Casimir bounds for spins 1/2 on a ring of 5 with second-neighbour bonds

All 5 sites have spin s = 1/2. H = Σ J Sᵢ·Sⱼ over 10 bonds:
J = 4 on 1–3, 1–4, 2–4, 2–5, 3–5
J = 1 on 1–2, 1–5, 2–3, 3–4, 4–5
Bound E₀, the lowest of its 32 energies, by splitting H into solvable pieces.

Bounds are rounded outwards (lower ones down, upper ones up). Gaps, the slack and its shares come from the printed numbers.

If H is a sum of pieces, E₀ is at least the sum of their lowest eigenvalues. S(A) sums the spins on the sites A, so S(A)² = Σ s(s+1) + 2Σ Sᵢ·Sⱼ. Two such spins of sizes a and b, coupled to c (written a ⊗ b → c), have S(A)·S(B) = [c(c+1) − a(a+1) − b(b+1)]/2. Images are under the 10 symmetries generated by (2 5)(3 4) and (1 2 3 4 5).

Minimizing each bond, E₀ ≥ −5×(1/2)×(1/2 + 1) − 5×4×(1/2)×(1/2 + 1) = −18.75. That would need S₁·S(2,3,4,5) = −4×0.75 = −3, below its minimum −1.5.

A star is a site with some of its neighbours. A linear program shares the couplings among stars:
  0.5 S₁·S(2,3,4) ≥ −0.5×(1/2)×(3/2 + 1) = −0.625 [10 images]
  S₁·S(3,4) ≥ −(1/2)×(1 + 1) = −1; likewise S₂·S(4,5), S₃·S(1,5), S₄·S(1,2) and S₅·S(2,3)
Pairs in several pieces get their full J: 2×0.5 = 1 on 1–2; 2×1 + 4×0.5 = 4 on 1–3 (and pairs equivalent by symmetry). So E₀ ≥ −10×0.625 − 5×1 = −11.25. No weights do better: ⟨Sᵢ·Sⱼ⟩ = −0.25 on 1–2, 1–5, 2–3, 3–4, 4–5; −0.5 on 1–3, 1–4, 2–4, 2–5, 3–5 obeys all such inequalities at this energy. But it makes S(1…5)² = 3.75 + 2×(−5×0.25 − 5×0.5) = −3.75, below its minimum 0.75.

Adding cliques:
  S(1,2,4)² ≥ (1/2)×(3/2) = 0.75; likewise S(1,3,4)², S(1,3,5)², S(2,3,5)² and S(2,4,5)²
  −S₁·S₂ ≥ −(1/2)×(1/2) = −0.25; likewise S₁·S₅, S₂·S₃, S₃·S₄ and S₄·S₅
Pairs in several pieces get their full J: 2 − 1 = 1 on 1–2; 2×2 = 4 on 1–3 (and pairs equivalent by symmetry). Subtract the squares' s(s+1) terms, 15×0.75 = 11.25. So E₀ ≥ 5×0.75 − 5×0.25 − 11.25 = −8.75. Bicliques such as S(1,2)·S(3,4,5) gain nothing.

S(A)², S(B)² and S(A)·S(B) commute, so mixed pieces are solvable too, bonded or not:
  1.7 S(1…5)² ≥ 1.7×(1/2)×(3/2) = 1.275
  −1.2 S₁·S(2,5) + 0.3 S(2,5)² is least at 1/2 ⊗ 1 → 3/2: −1.2×0.5 + 0.3×2 = 0 [5 images]
Pairs in several pieces get their full J: 3.4 − 2×1.2 = 1 on 1–2; 3.4 + 0.6 = 4 on 1–3 (and pairs equivalent by symmetry). Subtract the squares' s(s+1) terms, 11.5×0.75 = 8.625. So E₀ ≥ 1.275 − 8.625 = −7.35.

Any state's mean energy bounds E₀ from above. A collinear state with 2, 3 down frustrates 1–4, 1–5, 2–3, 4–5 and gives −4×1 − 2×0.25 + 3×0.25 + 1 = −2.75. In a coupled state Sᵢ acts as gᵢS(A) (projection theorem), with g = 1 at first. Joining A to B adds the energy K times the product S(A)·S(B), where K = Σ J gᵢgⱼ over the bonds between them:
  Align S(2,3) to 1: g = 1/2, inner bonds 1×0.25 = 0.25.
  S₁ with S₄, 1/2 ⊗ 1/2 → 0: product (0 − 0.75 − 0.75)/2 = −0.75, K = 4, energy −3.
  S(2,3) with S₅, 1 ⊗ 1/2 → 1/2: product (0.75 − 2 − 0.75)/2 = −1, K = 2×4×(1/2) = 4, energy −4.
So E₀ ≤ 0.25 − 3 − 4 = −6.75, with S = 1/2 carried by S(2,3,5).

method | certified E₀ | relative gap to −7.1041
10 bonds | ≥ −18.7500 | 164%
+ 55 stars | ≥ −11.2500 | 58%
+ 16 cliques | ≥ −8.7500 | 23%
+ 25 bicliques | ≥ −8.7500 | 23%
6 pieces as above | ≥ −7.3500 | 3.5%
SDP, ⟨O†O⟩ ≥ 0 for O linear in the spins (2 moments, <0.1 s) | ≥ −10.9765 | 55%
SDP, O quadratic (5 moments, <0.1 s) | ≥ −7.4417 | 4.8%
collinear | ≤ −2.7500 | 61%
coupled | ≤ −6.7500 | 5.0%
diagonalization (blocks ≤ 5, <0.1 s) | −7.1042 to −7.1041 | 0

Uncertified ⟨Sᵢ·Sⱼ⟩, averaged over images, in one of the degenerate ground states (coupled state in brackets): 0.074 (0.050) on 1–2, −0.374 (−0.350) on 1–3. The last split's slack, −7.1041 + 7.35 = 0.2459, divides among its pieces by how far their means in that state (from unrounded correlations) exceed their minima:
piece | mean | minimum | share with images
−1.2 S₁·S(2,5) + 0.3 S(2,5)² | 0.0492 | 0 | 100%
1.7 S(1…5)² | 1.275 | 1.275 | 0%

Diagonalization finds S = 1/2 for the ground state. It puts other total spins, led by 3/2, above −1.6771, so at least 5.427 higher.